Gap of a frustration-free condensate with 3 modes

N bosons with annihilators a, b, c have the Hamiltonian H/N, where H = B₁†B₁ + B₂†B₂ + B₃†B₃ + B₄†B₄ and
B₁ = a² − ac
B₂ = a² − c²
B₃ = ab − c²
B₄ = bc − c²
Bound the least nonzero level Δ as N → ∞.

All bounds are rounded outwards (lower ones down, upper ones up). The percentage width comes from the printed bounds.

H is a sum of positive terms hᵢⱼ, one for each pair of particles. On monomials in the creation operators it acts by differentiation, and is an integer matrix. Two particles: H = [[4,0,−1,0,−2], [0,1,0,0,−2], [−2,0,1,0,0], [0,0,0,1,−2], [−2,−1,0,−1,6]] on a²,ab,ac,bc,c²; and H = 0 on any other pair. So a pair term has norm at most 7.751.

Upper bounds. A condensate φ on which every B vanishes has zero energy. Move one boson to an eigenvector of the weighted sum of ∇B∇Bᵀ/|φ|². That state is an eigenstate of H/N up to an error of order 1/√N, so each nonzero eigenvalue x is at least Δ. For example, by amplitudes a:b:c,
0:1:0 has [[1,0,0], [0,0,0], [0,0,1]], x(x − 1)² = 0, so Δ ≤ 1.
1:1:1 has [[6,1,−7], [1,2,−3], [−7,−3,10]]/3, x(3x² − 18x + 11) = 0, so Δ ≤ (9 − 4√3)/3 ≤ 0.6906.

Lower bounds. H² sums products of pair terms that coincide (≥ 0), share one particle (T) or are disjoint (R ≥ 0). If T + tR ≥ κH for n particles and some fixed t, averaging over the n-subsets of N particles gives T + tR(n − 3)/(N − 3) ≥ κH(N − 2)/(n − 2). For large N the left side is at most H², so Δ ≥ κ/(n − 2). For n = 3, κ is the least generalized eigenvalue away from the zero mode. On the class of connected states on which H acts:
a³,a²b,a²c,ab²,abc,ac²,b²c,bc²,c³: H = [[12,0,−2,0,0,−2,0,0,0], [0,6,0,0,−1,−2,0,−2,0], [−6,0,6,0,0,−2,0,0,−6], [0,0,0,2,0,0,0,−2,0], [0,−2,0,0,3,−2,0,0,−6], [−6,−2,−2,0,−1,8,0,0,0], [0,0,0,0,0,0,2,−2,0], [0,−2,0,−2,0,0,−2,8,−6], [0,0,−2,0,−1,0,0,−2,18]], T = [[102,0,−22,0,0,−16,0,0,12], [0,18,4,0,−4,−12,0,−8,18], [−66,4,36,0,6,−10,0,8,−84], [0,0,0,2,0,0,0,−6,12], [0,−8,12,0,10,−4,0,8,−84], [−48,−12,−10,0,−2,36,0,4,6], [0,0,0,0,0,0,2,−6,12], [0,−8,8,−6,4,4,−6,38,−114], [12,6,−28,4,−14,2,4,−38,222]], (κ − 1)(94κ⁷ − 2932κ⁶ + 32627κ⁵ − 159174κ⁴ + 326716κ³ − 153712κ² − 221677κ + 131050) = 0, κ = −0.7658
That proves nothing.

Lower bounds on Δ as n grows. Knabe's version uses only the n-particle gap ε and the pair term's norm, and the other columns are κ/(n − 2):
n | largest matrix | gap ε of H ≥ | Knabe (ε − 7.751)/(n − 2) | t = 0 | t = 1 | t = 100 | seconds
3 | 9 | 1.079 | none | fails (≈ −0.77) | fails (≈ −0.77) | fails (≈ −0.77) | 0.01
4 | 14 | 1.516 | none | fails (≈ −0.49) | fails (≈ −0.36) | 0.292 | 0.02
5 | 20 | 1.958 | none | fails (≈ −0.34) | fails (≈ −0.16) | 0.476 | 0.02
7 | 35 | 2.978 | none | fails (≈ −0.18) | 0.0631 | 0.642 | 0.02
10 | 65 | 4.925 | none | fails (≈ −0.060) | 0.268 | 0.6829 | 0.03
15 | 135 | 8.681 | 0.0715 | 0.0297 | 0.458 | 0.6871 | 0.09
25 | 350 | 15.73 | 0.346 | 0.100 | 0.567 | 0.6887 | 0.8

So 0.6887 ≤ Δ ≤ 0.6906, a width of 0.28% of the upper bound. A worst state (uncertified) at n = 25, t = 100 has mean composition 33:35:32%, against 33:33:33% (100% in all before rounding) for the best condensate above.